Bounds on the magnetization curve of the mixed-spin (1, 1/2) Heisenberg antiferromagnet on a 1/4-depleted triangular lattice, J = (1, 3/4, 1)

Spins 1 (A sites) and 1/2 (B sites) sit on an infinite triangular lattice with 1/4 of its sites removed. Its 2D cell has three sites (A1, A2, B), and B(1,0) is B shifted by (1,0) cells. Each cell's six bonds form three symmetry classes:
class 1, J₁ = 1: A1–B, A1–B(1,0), A2–B, A2–B(1,0) (making one-dimensional strands)
class 2, J₂ = 3/4: A1–A2(0,−1) (making dimers)
class 3, J₃ = 1: A1–A2 (making dimers)
H = Σ J Sᵢ·Sⱼ − h Σ Sᶻᵢ counts each bond once, with ħ = 1. Bound the ground-state energy per site e at every h ≥ 0, and the field h* at which all spins become polarized.

Decimal bounds and ranges are rounded outwards (lower ends down, upper ends up). Gaps come from the rounded bounds.

Let c₁, c₂, c₃ be the mean of ⟨S·S⟩ over each class, and m that of ⟨Sᶻ⟩, which by site letter is m = (2/3)m(A) + (1/3)m(B). Then e = (4/3)c₁ + (1/4)c₂ + (1/3)c₃ − hm. A piece with total spin T has Tᶻ ≤ T, so any rising line under its levels, plotted against T, is an operator inequality in Tᶻ. Averaged over the piece's symmetry copies, it holds for these means in any state. S₁, S₂, … are a piece's spins as listed, and a sum of spins shares its letter with its quantum number.

The bond B–A1 has levels −1, 1/2 at T = 1/2, 3/2, so c₁ ≥ max[−1, (3/2)m(A) + (3/2)m(B) − 7/4].
The bond A1–A2(0,−1) has levels −2, −1, 1 at T = 0, 1, 2, so c₂ ≥ max[−2, 2m(A) − 2, 4m(A) − 3].
The bond A1–A2 likewise gives c₃ ≥ max[−2, 2m(A) − 2, 4m(A) − 3].
(a) On the triangle {B, A1, A2}, T = S₁+S₂+S₃ gives S₁·S₂ + S₁·S₃ + S₂·S₃ = (1/2)T(T+1) − 19/8. Its lowest level for each T is −2, −1/2, 2 at T = 1/2, 3/2, 5/2, and Tᶻ averages to 2m(A) + m(B). So
  2c₁ + c₃ ≥ max[−2, 3m(A) + (3/2)m(B) − 11/4, 5m(A) + (5/2)m(B) − 17/4].
(b) On the bow tie {B, A1, A2, A1(−1,0), A2(−1,0)}, K = S₂+S₃, L = S₄+S₅, M = K+L and T = S₁+M give 4S₁·M + S₄·S₅ + S₂·S₃ = 2T(T+1) − 2M(M+1) + (1/2)L(L+1) + (1/2)K(K+1) − 11/2. Its lowest level for each T is −7, −8, −8, −8, 10 at T = 1/2, 3/2, 5/2, 7/2, 9/2, and Tᶻ averages to 4m(A) + m(B). So
  16c₁ + 2c₃ ≥ max[−8, 72m(A) + 18m(B) − 71].
(c) On the 5-site piece {A1, A2(0,−1), A2, B, B(1,0)}, K = S₄+S₅, L = S₃+K, M = S₂+L and T = S₁+M give S₁·M + S₃·K = (1/2)T(T+1) − (1/2)M(M+1) + (1/2)L(L+1) − (1/2)K(K+1) − 2. Its lowest level for each T is −4, −4, −3, 0, 4 at T = 0, 1, 2, 3, 4, and Tᶻ averages to 3m(A) + 2m(B). So
  4c₁ + c₂ + c₃ ≥ max[−4, 3m(A) + 2m(B) − 5, 9m(A) + 6m(B) − 9, 12m(A) + 8m(B) − 12].

Minimizing e under these, with c₁ ≤ 1/2, c₂ ≤ 1, c₃ ≤ 1, |m(A)| ≤ 1 and |m(B)| ≤ 1/2, gives a broken line:
h | optimal c₁, c₂, c₃ | optimal m(A), m(B) | e ≥
0 to 1/4 | −1/3, −4/3, −4/3 | 1/3, −1/6 | −11/9 − (1/6)h
1/4 to 3/2 | −11/30, −22/15, −16/15 | 4/15, 1/10 | −109/90 − (19/90)h
3/2 to 5/2 | −31/60, −16/15, 2/15 | 7/15, 3/10 | −41/45 − (37/90)h
5/2 to 22/7 | −21/40, −1, 1/5 | 1/2, 4/15 | −53/60 − (19/45)h
22/7 to 9/2 | −21/38, −13/19, 8/19 | 11/19, 25/114 | −175/228 − (157/342)h
9/2 to 11/2 | −7/12, −1/9, 2/3 | 13/18, 1/18 | −7/12 − (1/2)h
above 11/2 | 1/2, 1, 1 | 1, 1/2 | 5/4 − (5/6)h
As e is concave in h, and its slope is at least −5/6, only the corners need proof, each by a positive combination of the inequalities. For example:
  h = 0: e = (1/18)(2c₁ + c₃) + (1/36)(8c₁ + c₃) + (1/4)(4c₁ + c₂ + c₃) ≥ −1/9 − 1/9 − 1 = −11/9
  h = 5/2: e = (3/20)(c₂ − 2m(A)) + (7/90)(4c₁ + 2c₃ − 6m(A) − 3m(B)) + (7/90)(8c₁ + c₃) + (1/10)(4c₁ + c₂ + c₃ − 9m(A) − 6m(B)) ≥ −3/10 − 77/180 − 14/45 − 9/10 = −349/180
  h = 11/2: e = (1/3)(2c₁ − 3m(A) − 3m(B)) + (1/4)(c₂ − 4m(A)) + (1/6)(4c₁ + 2c₃ − 10m(A) − 5m(B)) ≥ −7/6 − 3/4 − 17/12 = −10/3

Trial states give upper bounds. In the cone state the spins have azimuth 0° at A1, 120° at A2, 240° at B, advancing by 0° and 300° per cell along the axes, and one polar angle θ. So e ≤ −(3/4) sin²θ + (5/4) cos²θ − (5/6)h cos θ, which is least at cos θ = (5/24)h, up to 1.
State 1 has B down and the rest up: c₁ = −1/2, c₂ = 1, c₃ = 1 and m = 1/2, so e ≤ −1/12 − (1/2)h.
State 2 has all spins up: c₁ = 1/2, c₂ = 1, c₃ = 1 and m = 5/6, so e ≤ 5/4 − (5/6)h.

The pieces are added one at a time below. Gaps are relative to 0.750, the size of the trial energy at h = 0. The last column is what the inequalities allow once e is at most the trial energy, before that is rounded.
h | e ≥ from bonds | with (a) | with (b) | with (c) | e ≤ | gap | m over its saturated value
0 | −2.500 | −1.834 | −1.389 | −1.223 | −0.750 (cone) | 63% | ≤ 0.56
1 | −2.667 | −2.000 | −1.556 | −1.423 | −0.836 (cone) | 78% | ≤ 0.67
2 | −2.834 | −2.167 | −1.778 | −1.734 | −1.097 (cone) | 85% | ≤ 0.77
3 | −3.000 | −2.334 | −2.179 | −2.150 | −1.583 (state 1) | 76% | 0.14 to 0.84
4 | −3.250 | −2.667 | −2.616 | −2.604 | −2.138 (cone) | 62% | 0.29 to 0.96
5 | −3.584 | −3.084 | −3.084 | −3.084 | −2.916 (state 2) | 22% | 0.47 to 1.00

Above h = 11/2 the lower bound equals the polarized state's energy, so h* ≤ 11/2. The cone is lower than that state up to h = 24/5. Small tilts εu, with u = −1, −1, 3 on A1, A2, B and reversed with each step along the second axis, do better. As Σ(uᵢ − uⱼ)² is 64, 4 and 0 by class, they change a cell's energy by ε²/2 times hΣSᵢuᵢ² − ΣJSᵢSⱼ(uᵢ − uⱼ)² = (13/2)h − 35, which is negative for h < 70/13. So 5.384 ≤ h* ≤ 5.500.